Temple's bound for an excited level of H₈⁷⁺ as a piece of the triangular lattice

Nuclei 1–8, each of charge 1, are fixed in the xy plane at (0,0), (1,1), (2,0), (3,1), (5,1), (6,0), (7,1) and (8,0), with x in units of 1 and y in units of √3. An electron in ℝ³, at distances r₁, …, r₈ from them, has H = −½Δ − 1/r₁ − … − 1/r₈ in atomic units. We enclose the lowest level E that transforms like x under C₂v, about the centroid, from a trial function's mean ⟨H⟩ and variance σ².

Bounds are rounded outwards (lower ones down, upper ones up), and gaps come from the printed numbers. Each basis's ⟨H⟩ and Eckart's numerator are rounded up, and ρ and Eckart's denominator down.

The point group C₂v makes the sites within {1,8}, {2,7}, {3,6} and {4,5} equivalent. The distances, which the sums use unrounded, are
site | to 1 | to 2 | to 3 | to 4 | to 5 | to 6 | to 7 | to 8 | others' charge/distance, summed
1 | 0 | 2 | 2 | 3.46 | 5.29 | 6 | 7.21 | 8 | 1.91
2 | 2 | 0 | 2 | 2 | 4 | 5.29 | 6 | 7.21 | 2.24
3 | 2 | 2 | 0 | 2 | 3.46 | 4 | 5.29 | 6 | 2.39
4 | 3.46 | 2 | 2 | 0 | 2 | 3.46 | 4 | 5.29 | 2.52

All trial functions below have E's symmetry. If ρ is at most the next level of that symmetry, then ⟨(H−E)(H−ρ)⟩ ≥ 0, so E ≥ ⟨H⟩ − σ²/(ρ − ⟨H⟩) once ⟨H⟩ < ρ. Birman–Schwinger with N Sturmian shells on each of the 8 sites and a bounded tail certifies these floors under the first three such levels:
N | lowest | second | third | time
2 | −5.62 | −5.56 | −5.54 | 20 ms
4 | −3.58 | −3.17 | −3.11 | 20 ms
6 | −3.20 | −2.67 | −2.60 | 80 ms
8 | −3.10 | −2.52 | −2.43 | 0.2 s
12 | −3.061 | −2.455 | −2.356 | 3.1 s
So take ρ = −2.46.

As a first trial function u, add up
4e^(−1.5rᵢ²) for i = 1, and its negative for i = 8;
e^(−0.2rᵢ²) + 8e^(−1.5rᵢ²) for i = 2, and its negative for i = 7;
3e^(−0.2rᵢ²) + 10e^(−1.5rᵢ²) for i = 3, and its negative for i = 6;
5e^(−0.2rᵢ²) + 8e^(−1.5rᵢ²) for i = 4, and its negative for i = 5.
With T = −½Δ and V = T − H, normalized u has ⟨T⟩ = 0.653, ⟨V⟩ = 3.585, ‖Tu‖² = 1.404, 2⟨Tu,Vu⟩ = 6.378 and ⟨V²⟩ = 14.267. So ⟨H⟩ is in [−2.932, −2.931] and σ² = ‖Hu‖² − ⟨H⟩² ≈ 1.404 − 6.378 + 14.267 − 8.595, from unrounded integrals, is at most 0.699, which gives E ≥ −2.932 − 0.699/0.471 ≥ −4.42.

Now give each site Gaussians with exponents 0.015×2.5ʲ, j = 0–32 for s, 0–16 for p, 0–7 for d and 2–5 for f, and keep their combinations of that symmetry; the interval integrals take 35 s. Temple uses the Ritz vector, and Lehmann's bound is Temple's maximized over the basis, which grows in j or in angular momentum, whichever gives the smaller σ². The split is the percentage of σ² within 0.1 of a site, from 0.1 to 1, and beyond 1 (uncertified).
basis | size | ⟨H⟩ | σ² ≤ | split | Temple | Lehmann | its gap/(−E)
s, j≤4 | 20 | −2.976 | 0.575 | 36/52/12 | −4.10 | −4.00 | 34%
s, j≤7 | 32 | −3.015 | 0.346 | 67/21/12 | −3.64 | −3.56 | 18%
s, j≤11 | 48 | −3.016 | 0.139 | 38/32/30 | −3.27 | −3.24 | 7.3%
sp, j≤11 | 144 | −3.0515 | 0.0507 | 91/6/3 | −3.138 | −3.134 | 2.7%
sp, j≤16 | 204 | −3.0515 | 0.00927 | 55/28/17 | −3.068 | −3.066 | 0.48%
sp, j≤21 | 224 | −3.05153 | 0.00486 | 13/54/33 | −3.0598 | −3.0585 | 0.23%
spd, j≤21 | 320 | −3.05218 | 0.000842 | 63/25/12 | −3.0537 | −3.0534 | 0.040%
spd, j≤26 | 340 | −3.052188 | 0.000411 | 24/52/24 | −3.05289 | −3.05266 | 0.015%
spdf, j≤26 | 404 | −3.052206 | 0.000107 | 59/25/16 | −3.05239 | −3.05234 | 0.0044%
spdf, j≤32 | 428 | −3.0522066 | 5.89×10⁻⁵ | 26/46/28 | −3.052307 | −3.052260 | 0.0017%
In the last row Temple's bound is 5.89×10⁻⁵/0.592 ≈ 9.9×10⁻⁵ under ⟨H⟩, and beats the Sturmian floor −3.061.

Raising the top exponent from 358 to 34925 divides σ² by 5.5 and lifts Temple's bound by 0.070, while the unrounded ⟨H⟩ moves by 5×10⁻⁶. A missing cusp costs variance in proportion to (charge × ψ)² at the site. The best ψ has |ψ| = 0.12 at {1,8}, |ψ| = 0.26 at {2,7}, |ψ| = 0.32 at {3,6} and |ψ| = 0.26 at {4,5}, which, counting every site, predicts shares of 6%, 27%, 40% and 27% (rounded to total 100%); within 0.1 of the sites, the row sp, j≤11 has 5%, 27%, 42% and 26%.

Leaving out some of the 428 functions moves the two unrounded bounds as follows:
left out | ⟨H⟩ rises by | Lehmann falls by
j>11 | 4.8×10⁻⁶ | 0.076
exponents up to 0.0375 | 1.1×10⁻⁸ | 2.4×10⁻⁷
p | 0.00065 | 0.011
d | 0.00029 | 0.0027
f | 1.8×10⁻⁵ | 0.00032
those on {1,8} | 0.0027 | 0.0034
those on {2,7} | 0.012 | 0.051
those on {3,6} | 0.020 | 0.046
those on {4,5} | 0.015 | 0.011

The second level's floor from N = 4, −3.17, is under E itself and can't serve as ρ. With ρ = −2.67 from N = 6, Temple's last gap would be 0.00015 in place of 9.9×10⁻⁵. Lehmann's method with two levels under ρ = −2.36 gives E ≥ −3.052252. Its floor for the second level of this symmetry, with the second Ritz value, puts that level in [−2.44149, −2.44124], which is [0.61071, 0.61102] above E. By Eckart's inequality, at most (⟨H⟩ − E)/(ρ − E) ≤ 4.6×10⁻⁵/0.592 ≤ 7.8×10⁻⁵ of the last Ritz vector's squared norm lies outside the true state. Altogether −3.052252 ≤ E ≤ −3.0522066.